Temple and Schur bounds for Ni₄Mn₂ as a doubly bridged pair of triangles

Sites 1, 2, 5, 6 are Ni²⁺ (s = 1); sites 3, 4 are Mn²⁺ (s = 5/2). H = Σ J Sᵢ·Sⱼ over 8 bonds (model values, cm⁻¹):
J = −8 on 1–2, 5–6
J = −4 on 2–5
J = 2 on 1–3, 2–3, 3–4, 4–5, 4–6
Bound E(S), the lowest energy of total spin S, and find the ground state's spin.

Bounds are rounded outwards (lower ones down, upper ones up), and the squared elements w and the terms of Schur's sum are rounded up. Errors and differences come from the printed numbers.

With S(…) summing spins, H is H₀ = −8 S₁·S₂ − 8 S₅·S₆ + 2 S(1,2,4)·S(3,5,6) plus V = −2 S₁·S₅ − 2 S₁·S₆ − 6 S₂·S₅ − 2 S₂·S₆. If S(1,2), S(1,2,4), S(5,6) and S(3,5,6) have spins a, b, c and d, H₀ has Kambe's levels ε = −4 a(a+1) − b(b+1) − 4 c(c+1) − d(d+1) + S(S+1) + 32. Piece by piece,
  −2 S₁·S₅ ≥ −2×1×1 = −2
  −2 S₁·S₆ ≥ −2×1×1 = −2
  −6 S₂·S₅ ≥ −6×1×1 = −6
  −2 S₂·S₆ ≥ −2×1×1 = −2
So V ≥ −2 − 2 − 6 − 2 = −12.

By Weyl, a sector's nth level is at least its nth ε − 12; ρ is this bound for n = 2. Its first Kambe state has ⟨H⟩ = η ≥ E, where each bond of V adds J × projection factors × the dot product of the groups it joins. V's squared elements w to other states follow from 6j symbols, and only nonzero ones are listed. Temple gives E ≥ η − Σw/(ρ − η) if η < ρ. The Schur complement gives E ≥ L if L < ρ and Σ w/(ε − 12 − L) ≤ η − L.

S = 0, 19 multiplets: (a, b, c, d) = (2, 9/2, 2, 9/2) at ε = −65.5, (2, 7/2, 2, 7/2) at −47.5, (2, 5/2, 2, 5/2) at −33.5, (1, 7/2, 2, 7/2) at −31.5, …
  η = −65.5 − 2×(2/9)×(2/9)×(−99/4) − 2×(2/9)×(2/9)×(−99/4) − 6×(2/9)×(2/9)×(−99/4) − 2×(2/9)×(2/9)×(−99/4) = −305/6, between −50.834 and −50.833, and ρ = −59.5.
  To (2, 7/2, 2, 7/2) at −47.5: w = (−2 − 2 − 6 − 2)²×125/1296 < 13.89
  To (1, 7/2, 2, 7/2) at −31.5: w = (−2 − 2 + 6 + 2)²×25/144 < 2.778
  To (2, 7/2, 1, 7/2) at −31.5: w = (−2 + 2 − 6 + 2)²×25/144 < 2.778
  To (1, 7/2, 1, 7/2) at −15.5: w = (−2 + 2 + 6 − 2)²×5/16 = 5
  Temple fails, as η ≥ ρ.
  Schur: L = −60.95 works, as 13.89/1.45 + 2.778/17.45 + 2.778/17.45 + 5/33.45 ≤ 9.58 + 0.16 + 0.16 + 0.15 = 10.05 ≤ 10.116.

S = 1, 51 multiplets: (a, b, c, d) = (2, 9/2, 2, 9/2) at ε = −63.5, (2, 7/2, 2, 9/2) at −54.5, (2, 9/2, 2, 7/2) at −54.5, (2, 7/2, 2, 7/2) at −45.5, …
  η = −63.5 − 2×(2/9)×(2/9)×(−95/4) − 2×(2/9)×(2/9)×(−95/4) − 6×(2/9)×(2/9)×(−95/4) − 2×(2/9)×(2/9)×(−95/4) = −2669/54, between −49.426 and −49.4259, and ρ = −66.5.
  To (2, 7/2, 2, 9/2) at −54.5: w = (−2 − 2 − 6 − 2)²×110/6561 < 2.4143
  To (2, 9/2, 2, 7/2) at −54.5: w = (−2 − 2 − 6 − 2)²×110/6561 < 2.4143
  To (2, 7/2, 2, 7/2) at −45.5: w = (−2 − 2 − 6 − 2)²×9625/104976 < 13.204
  To (1, 7/2, 2, 9/2) at −38.5: w = (−2 − 2 + 6 + 2)²×22/729 < 0.48286
  To (2, 9/2, 1, 7/2) at −38.5: w = (−2 + 2 − 6 + 2)²×22/729 < 0.48286
  To (1, 7/2, 2, 7/2) at −29.5: w = (−2 − 2 + 6 + 2)²×1925/11664 < 2.6407
  To (2, 7/2, 1, 7/2) at −29.5: w = (−2 + 2 − 6 + 2)²×1925/11664 < 2.6407
  To (1, 7/2, 1, 7/2) at −13.5: w = (−2 + 2 + 6 − 2)²×385/1296 < 4.7531
  Temple fails, as η ≥ ρ.
  Schur: L = −66.81 works, as 2.4143/0.31 + 2.4143/0.31 + 13.204/9.31 + 0.48286/16.31 + 0.48286/16.31 + 2.6407/25.31 + 2.6407/25.31 + 4.7531/41.31 ≤ 7.7881 + 7.7881 + 1.4183 + 0.0297 + 0.0297 + 0.1044 + 0.1044 + 0.1151 = 17.3778 ≤ 17.384.

S = 2, 70 multiplets: (a, b, c, d) = (2, 9/2, 2, 9/2) at ε = −59.5, (2, 7/2, 2, 9/2) at −50.5, (2, 9/2, 2, 7/2) at −50.5, (2, 5/2, 2, 9/2) at −43.5, …
  η = −59.5 − 2×(2/9)×(2/9)×(−87/4) − 2×(2/9)×(2/9)×(−87/4) − 6×(2/9)×(2/9)×(−87/4) − 2×(2/9)×(2/9)×(−87/4) = −839/18, between −46.612 and −46.611, and ρ = −62.5.
  To (2, 7/2, 2, 9/2) at −50.5: w = (−2 − 2 − 6 − 2)²×35/729 < 6.914
  To (2, 9/2, 2, 7/2) at −50.5: w = (−2 − 2 − 6 − 2)²×35/729 < 6.914
  To (2, 7/2, 2, 7/2) at −41.5: w = (−2 − 2 − 6 − 2)²×1925/23328 < 11.89
  To (1, 7/2, 2, 9/2) at −34.5: w = (−2 − 2 + 6 + 2)²×7/81 < 1.383
  To (2, 9/2, 1, 7/2) at −34.5: w = (−2 + 2 − 6 + 2)²×7/81 < 1.383
  To (1, 7/2, 2, 7/2) at −25.5: w = (−2 − 2 + 6 + 2)²×385/2592 < 2.377
  To (2, 7/2, 1, 7/2) at −25.5: w = (−2 + 2 − 6 + 2)²×385/2592 < 2.377
  To (1, 7/2, 1, 7/2) at −9.5: w = (−2 + 2 + 6 − 2)²×77/288 < 4.278
  Temple fails, as η ≥ ρ.
  Schur: L = −63.42 works, as 6.914/0.92 + 6.914/0.92 + 11.89/9.92 + 1.383/16.92 + 1.383/16.92 + 2.377/25.92 + 2.377/25.92 + 4.278/41.92 ≤ 7.516 + 7.516 + 1.199 + 0.082 + 0.082 + 0.092 + 0.092 + 0.103 = 16.682 ≤ 16.808.

S = 3, 74 multiplets: (a, b, c, d) = (2, 9/2, 2, 9/2) at ε = −53.5, (2, 7/2, 2, 9/2) at −44.5, (2, 9/2, 2, 7/2) at −44.5, (2, 5/2, 2, 9/2) at −37.5, …
  η = −53.5 − 2×(2/9)×(2/9)×(−75/4) − 2×(2/9)×(2/9)×(−75/4) − 6×(2/9)×(2/9)×(−75/4) − 2×(2/9)×(2/9)×(−75/4) = −763/18, between −42.389 and −42.388, and ρ = −56.5.
  To (2, 7/2, 2, 9/2) at −44.5: w = (−2 − 2 − 6 − 2)²×65/729 < 12.84
  To (2, 9/2, 2, 7/2) at −44.5: w = (−2 − 2 − 6 − 2)²×65/729 < 12.84
  To (2, 7/2, 2, 7/2) at −35.5: w = (−2 − 2 − 6 − 2)²×1625/23328 < 10.04
  To (1, 7/2, 2, 9/2) at −28.5: w = (−2 − 2 + 6 + 2)²×13/81 < 2.568
  To (2, 9/2, 1, 7/2) at −28.5: w = (−2 + 2 − 6 + 2)²×13/81 < 2.568
  To (1, 7/2, 2, 7/2) at −19.5: w = (−2 − 2 + 6 + 2)²×325/2592 < 2.007
  To (2, 7/2, 1, 7/2) at −19.5: w = (−2 + 2 − 6 + 2)²×325/2592 < 2.007
  To (1, 7/2, 1, 7/2) at −3.5: w = (−2 + 2 + 6 − 2)²×65/288 < 3.612
  Temple fails, as η ≥ ρ.
  Schur: L = −58.28 works, as 12.84/1.78 + 12.84/1.78 + 10.04/10.78 + 2.568/17.78 + 2.568/17.78 + 2.007/26.78 + 2.007/26.78 + 3.612/42.78 ≤ 7.214 + 7.214 + 0.932 + 0.145 + 0.145 + 0.075 + 0.075 + 0.085 = 15.885 ≤ 15.891.

Diagonalization certifies −52.61819 ≤ E(0) ≤ −52.61818. Errors from that upper end, relative to η − E ≈ −50.833 + 52.61818 = 1.78518, with Schur and Ritz keeping the lowest Kambe states exactly:
  Weyl: ≥ −77.5 (1394%)
  1 state: ≥ −60.95 (467%), ≤ −50.833 (100%)
  2 states: ≥ −53.68 (59%), ≤ −51.94 (38%)
  3 states: ≥ −53.19 (32%), ≤ −52.13 (27%)
  5 states: ≥ −52.75 (7.4%), ≤ −52.42 (11%)
  9 states: ≥ −52.680 (3.5%), ≤ −52.50 (6.6%)
  17 states: ≥ −52.61828 (<0.01%), ≤ −52.61776 (0.024%)
Second-order perturbation theory, −50.833 − 13.89/18 − 2.778/34 − 2.778/34 − 5/50 ≈ −51.87, is too high by 42% of η − E.

For other spins Weyl gives E(4) ≥ −57.5 from (2, 9/2, 2, 9/2), E(5) ≥ −47.5 from (2, 9/2, 2, 9/2), E(6) ≥ −35.5 from (2, 9/2, 2, 9/2), and no less for the rest. Schur improves that to E(4) ≥ −51.38. That leaves S = 0, 1, 2 and 3 open. With every sector diagonalized, E(1) ≤ −52.665 and any other spin has E ≥ −52.61819, so 1 is lowest, by at least 0.04681 cm⁻¹.